Effective mass along ∇x from the ground state's density, in a rectangular lattice with plane group pg

In the infinite continuum, H = −∇² + (∇²√ρ)/√ρ has ground state √ρ, where

ρ = 1 − 0.15 C₁ + 0.25 C₂ − 0.7 C₃
C₁ = cos x
C₂ = sin x cos y
C₃ = cos x sin 2y

The coordinates are the phases of the reciprocal basis vectors, in which ∇² = ∂x² + 0.5∂y². For small k along ∇x the lowest band is φ|k|². Bound φ = m/m*, which is also a mean-field condensate's superfluid fraction at this density.

Bounds are rounded outwards (lower ones down, upper ones up). Percentages come from the printed numbers.

For periodic u, the state √ρ exp(iκ(x + u)) has energy κ²J, where J = ⟨ρ|∇(x + u)|²⟩ is a mean over the cell. The best u is exact to order κ², so φ = min J. Subdividing the cell proves 0.13 ≤ ρ ≤ 1.87, so φ ≥ 0.13. By Cauchy–Schwarz, any conserved current also gives a lower bound. A uniform one gives φ ≥ 1/⟨1/ρ⟩ ≥ 0.78, and straight streamlines (Leggett) the mean of each line's harmonic mean, φ ≥ 0.82. At fixed x, ρ averages to 1 − 0.15 cos x, so the best u(x) gives the harmonic mean of that, φ ≤ 0.989.

Any u has a residual r = ∇·ρ∇(x + u), and correcting it would lower J by exactly ⟨r (−∇·ρ∇)⁻¹ r⟩. Replacing ρ there by its extremes puts the minimum between J − R/0.13 and J − R/1.87, where R = ⟨r (−∇²)⁻¹ r⟩. These 13 waves are needed, with −∇²f = tf:

wave | t | mean square
f₁ = sin x | 1 | 1/2
f₂ = cos x cos y | 1.5 | 1/4
f₃ = sin x sin 2y | 3 | 1/4
f₄ = cos y | 0.5 | 1/2
f₅ = sin y | 0.5 | 1/2
f₆ = sin 2x | 4 | 1/2
f₇ = cos 2x cos y | 4.5 | 1/4
f₈ = cos 2x sin y | 4.5 | 1/4
f₉ = sin 3y | 4.5 | 1/2
f₁₀ = sin 2x sin 2y | 6 | 1/4
f₁₁ = sin 2x cos 2y | 6 | 1/4
f₁₂ = cos 2x sin 3y | 8.5 | 1/4
f₁₃ = sin 2x cos 4y | 12 | 1/4

∇x·∇C₁ = −f₁, ∇x·∇C₂ = f₂ and ∇x·∇C₃ = −f₃. So u = 0 has r = 0.15 f₁ + 0.25 f₂ + 0.7 f₃ and R = 0.15²×(1/2)/1 + 0.25²×(1/4)/1.5 + 0.7²×(1/4)/3 ≈ 0.06250, giving 0.519 ≤ φ ≤ 0.967, which gains nothing from below. Next vary u in f₁, f₂ and f₃.

−∇·(C₁∇f₁) = f₆
−∇·(C₂∇f₁) = −f₇
−∇·(C₃∇f₁) = f₁₀
−∇·(C₁∇f₂) = (1/4) f₄ + (5/4) f₇
−∇·(C₂∇f₂) = (1/2) f₆ + (3/4) f₁₁
−∇·(C₃∇f₂) = −(1/8) f₅ + (3/8) f₈ + (3/8) f₉ + (7/8) f₁₂
−∇·(C₁∇f₃) = 2 f₁₀
−∇·(C₂∇f₃) = (1/4) f₅ − (3/4) f₈ + (3/4) f₉ − (5/4) f₁₂
−∇·(C₃∇f₃) = (1/2) f₆ − (3/2) f₁₃

With coefficients c₁, c₂ and c₃, J = 1 − 0.15 c₁ − 0.125 c₂ − 0.35 c₃ + 0.5 c₁² + 0.375 c₂² + 0.75 c₃². Near its minimum, u = 0.15 f₁ + 0.17 f₂ + 0.23 f₃ has J ≈ 0.9375 and
r = −0.005 f₂ + 0.01 f₃ + 0.006375 f₄ − 0.02925 f₅ + 0.08175 f₆ + 0.069375 f₇ + 0.08775 f₈ + 0.0015 f₉ + 0.174 f₁₀ − 0.031875 f₁₁ + 0.176 f₁₂ − 0.2415 f₁₃.
Then R ≈ 0.00587 (its largest parts being 21% from f₁₀, 21% from f₁₃ and 16% from f₁₂), so 0.892 ≤ φ ≤ 0.935. The best u has the symmetry of ∇x·∇ρ, and all such waves up to a cutoff give:

symmetrized waves in u | J ≤ | φ ≥ | φ ≤ | width/(1 − φ) | time
7 with t ≤ 3 | 0.937 | 0.896 | 0.934 | 54% | 1 ms
16 with t ≤ 6 | 0.934 | 0.911 | 0.932 | 30% | 0.9 ms
38 with t ≤ 16.5 | 0.9301 | 0.9271 | 0.9299 | 4.0% | 1 ms
84 with t ≤ 37.5 | 0.92952 | 0.92927 | 0.92950 | 0.33% | 2 ms
185 with t ≤ 83 | 0.929459 | 0.929447 | 0.929459 | 0.017% | 3 ms
409 with t ≤ 181.5 | 0.92945588 | 0.92945571 | 0.92945587 | 0.00023% | 8 ms

So 1.07589831 ≤ m*/m ≤ 1.07589850. Second order in ρ − 1 gives 1 − 0.06250, which is provably too high, by about 11% of 1 − φ. Along ∇y, φ lies in [0.9021, 0.9022], so that direction is heavier.

Changing the modulation gives:

ρ | second order | certified φ
1 − 0.075 C₁ + 0.125 C₂ − 0.35 C₃ | 0.9844 | [0.9839, 0.9840]
1 + 0.25 C₂ − 0.7 C₃ | 0.9488 | [0.9439, 0.9440]
1 − 0.15 C₁ − 0.7 C₃ | 0.9479 | [0.9426, 0.9427]
1 − 0.15 C₁ + 0.25 C₂ | 0.9783 | [0.9779, 0.9780]